A stack of four layers of electrons

Fermions with the Coulomb interaction fill parallel planes, each with density 1/(πr_s²) and a neutralizing background in that plane, with no tunnelling. In Hartree units, we bound the ground-state energy per particle, ε, for d = 0.4, 1 and 2.

Layer | Height z | Charge | r_s | Flavours | Principal masses
1 | 0 | −1 | 1.5 | 2 | 2
2 | d | −1 | 0.6 | 4 | 1
3 | 3d | −1 | 0.6 | 4 | 5, 25
4 | 4d | −1 | 1.5 | 4 | 5, 20

Bounds on ε are rounded outwards (lower ones down, upper ones up). Gaps and the trial's gain come from the printed numbers.

A layer with ν flavours has kinetic energy at least t = 1/(ν m r_s²), and its Fermi sea has the exchange energy −8/(3π√ν r_s), with m the masses' geometric mean and exchange reduced by the ellipse. From above, each layer is independently a sea, a polarized sea or a crystal (a polarized determinant of Gaussians on a triangular lattice). Let x be its share of the particles.

Layer | Share x | t | Exchange | Best state | Kinetic | Potential
1 | 4/58 | 0.1111 | −0.400 | polarized | 0.2222 | −0.5659
2 | 25/58 | 0.6944 | −0.707 | sea | 0.6944 | −0.7074
3 | 25/58 | 0.0621 | −0.680 | polarized | 0.2485 | −1.3595
4 | 4/58 | 0.0111 | −0.275 | crystal | 0.0962 | −0.6495
So Σxt = 0.3345 and ε ≤ −0.546.

From below (Onsager, Lieb–Narnhofer), smear each charge of layer i, and its background, over a ball of radius Rᵢ, and let zᵢⱼ be the layers' distances. By Newton's theorem that can only lower repulsion. The smeared energy is positive, once the self-energies 3x/(5R) are added. A sheet's potential is −2πn|z|, so unsmearing the backgrounds costs xᵢ⟨|zᵢⱼ + h − h′| − zᵢⱼ⟩/r_s,j² for each ordered pair of layers, h and h′ being heights in their balls. Within a layer that's 18xR/(35r_s²). For hollow shells 3/5 and 18/35 become 1/2 and 2/3.

d = 0.4 | 1 | 2 | 3 | 4
R | 0.7 | 0.6 | 0.6 | 0.7
R/r_s | 0.47 | 1.0 | 1.0 | 0.47
self-energy | 0.0591 | 0.4310 | 0.4310 | 0.0591
own background | 0.0110 | 0.3695 | 0.3695 | 0.0110
The overlap 1–2 (0.7 + 0.6 > 0.4) costs 0.0280, 3–4 (0.6 + 0.7 > 0.4) costs 0.0280 and 2–3 (0.6 + 0.6 > 0.8) costs 0.0056. The remaining overlaps 1–3 and 2–4 together cost less than 0.0001. So ε ≥ 0.3345 − 0.9802 − 0.7610 − 0.0617, which certifies −1.469.

d = 1 | 1 | 2 | 3 | 4
R | 1.08 | 0.64 | 0.64 | 1.08
R/r_s | 0.72 | 1.1 | 1.1 | 0.72
self-energy | 0.0383 | 0.4041 | 0.4041 | 0.0383
own background | 0.0170 | 0.3941 | 0.3941 | 0.0170
The overlap 1–2 (1.08 + 0.64 > 1) costs 0.0042 and 3–4 (0.64 + 1.08 > 1) costs 0.0042. So ε ≥ 0.3345 − 0.8848 − 0.8222 − 0.0084, which certifies −1.381.

d = 2 | 1 | 2 | 3 | 4
R | 1.61 | 0.65 | 0.65 | 1.61
R/r_s | 1.1 | 1.1 | 1.1 | 1.1
self-energy | 0.0257 | 0.3979 | 0.3979 | 0.0257
own background | 0.0254 | 0.4002 | 0.4002 | 0.0254
The overlaps 1–2 and 3–4 together cost less than 0.0001. So ε ≥ 0.3345 − 0.8472 − 0.8512 − 0.0001, which certifies −1.364.

ε ≥ | d = 0.4 | d = 1 | d = 2
equal shells | −1.545 (R = 0.49) | −1.476 (R = 0.55) | −1.476 (R = 0.55)
unequal shells | −1.542 | −1.448 | −1.431
unequal balls | −1.469 | −1.381 | −1.364
best gap/0.881, the trial's gain over Σxt | 105% | 95% | 93%